Certified correlations of the spin-(½, 1) Heisenberg cross-coupled ladder

Each cell n ∈ ℤ has spins aₙ and bₙ of lengths ½ and 1 (ħ = 1), and

H = Σₙ [aₙ·aₙ₊₁ + bₙ·bₙ₊₁ + 0.25 aₙ·bₙ + 1.5 (aₙ·bₙ₊₁ + bₙ·aₙ₊₁)].

Bound the mean of O = aₙ·bₙ₊₁, averaged over n, in every ground state, and then other correlations.

Bounds, including those on probabilities, are rounded outwards (lower ones down, upper ones up). Widths and probabilities come from the printed bounds.

The spectrum of O runs from −1 to 0.5. A matrix-product state of bond dimension χ = 48 has energy at most U = −3.3534 per cell. A ground state of H is a trial state for H + tΣₙO, so if that operator's energy is at least L(t), then t⟨O⟩ ≥ L(t) − U.

For t = 2, that operator is the sum of the translates of

K = 0.26 a₁·a₂ + 0.74 a₂·a₃ + 0.58 b₁·b₂ + 0.42 b₂·b₃ + 0.78 a₁·b₁ − 1.07 a₂·b₂ + 0.54 a₃·b₃ + 1.04 a₁·b₂ + 2.46 a₂·b₃ + 1.04 b₁·a₂ + 0.46 b₂·a₃.

The lowest sectors of K begin at −5.179 for total spin ½, −5.1855 for 3/2 and −3.444 for 5/2. So ⟨O⟩ ≥ (−5.186 + 3.3534)/2 ≥ −0.917.

For t = −2, take

K = a₂·a₃ + 0.5 b₁·b₂ + 0.5 b₂·b₃ + 0.3 a₂·b₂ − 0.05 a₃·b₃ − 0.5 a₂·b₃ + 0.1 b₁·a₂ + 1.4 b₂·a₃.

The lowest sectors of K begin at −2.306 for total spin 0, −2.6793 for 1 and −2.678 for 2. So ⟨O⟩ ≤ (−2.680 + 3.3534)/(−2) ≤ −0.336.

Averaged over translations, any state's density matrix on the consecutive sites a₁, b₁, a₂, b₂, a₃, b₃, a₄, b₄, a₅ (written a₁…a₅) has equal marginals on its first and last seven spins. Minimizing the energy over all such matrices, at round values of t picked with hindsight from the optimization below, gives:

t | L(t) | ⟨O⟩
−2 | −2.513 | ≤ −0.420
−1 | −2.890 | ≤ −0.463
−0.5 | −3.156 | ≤ −0.394
1 | −4.210 | ≥ −0.857
2 | −5.049 | ≥ −0.848
5 | −7.815 | ≥ −0.893

With t optimized for each side, and shown rounded, the interval closes as follows. Each row rests on separate certificates, which are not printed. At infinite t, H drops out, which leaves a bound on O alone, such as an end of its spectrum. Widths are fractions of the operator's spectral range.

best cluster tried of each length, by L(0) | L(0) | best t (lower, upper) | ⟨O⟩ | width | time
a₁…b₂ | −4.517 | ∞, −2.13 | −1 to −0.225 | 52% | 0.09 s
b₁…b₃ | −3.737 | 5.0, −1.555 | −0.942 to −0.393 | 37% | 0.2 s
a₁…b₃ | −3.564 | 2.7, −1.357 | −0.911 to −0.424 | 32% | 0.2 s
a₁…a₄ | −3.564 | 2.76, −1.42 | −0.904 to −0.436 | 31% | 0.2 s
a₁…b₄ | −3.564 | 2.76, −1.42 | −0.904 to −0.436 | 31% | 0.8 s
a₁…a₅ | −3.470 | 1.55, −1.13 | −0.845 to −0.465 | 25% | 4 s

Without any U, a₁…a₅ allows −1 to 0.5; with U = −2.62499 (χ = 1), −0.998 to −0.065; with U = −2.995 (χ = 2), −0.963 to −0.241; with U = −3.276 (χ = 4), −0.886 to −0.405; with U = −3.337 (χ = 8), −0.855 to −0.451.

The same method bounds other means. The last two columns, from the density matrix that gives L(0) and from the trial state, are uncertified.

operator | spectral range | proved on a₁…a₅ | width | at L(0) | trial state
aₙ·aₙ₊₁ | 1 | −0.389 to −0.155 | 23% | −0.291 | −0.272
bₙ·bₙ₊₁ | 3 | −1.362 to −1.050 | 10% | −1.242 | −1.204
aₙ·bₙ | 1.5 | 0.395 to 0.5 | 7.0% | 0.490 | 0.490
aₙ·bₙ₊₁ | 1.5 | −0.845 to −0.465 | 25% | −0.671 | −0.667
bₙ·aₙ₊₂ | 1.5 | 0.321 to 0.5 | 12% | 0.466 | 0.409
aₙ·aₙ₊₂ | 1 | 0.143 to 0.25 | 11% | 0.227 | 0.205
bₙ·bₙ₊₂ | 3 | 0.707 to 1 | 9.8% | 0.964 | 0.836
aₙ·bₙ₊₂ | 1.5 | 0.322 to 0.5 | 12% | 0.463 | 0.409
bₙ·aₙ₊₃ | 1.5 | −0.745 to −0.222 | 35% | −0.529 | −0.350

These averages over n have consequences. The spins bₙ and bₙ₊₁ are entangled for at least some n, as −1.05 < −1, the limit for separable states. The term 0.25 aₙ·bₙ has a positive mean energy, at least 0.098. The spins aₙ and bₙ₊₁ add up to ½ with mean probability 64.3 to 89.7%.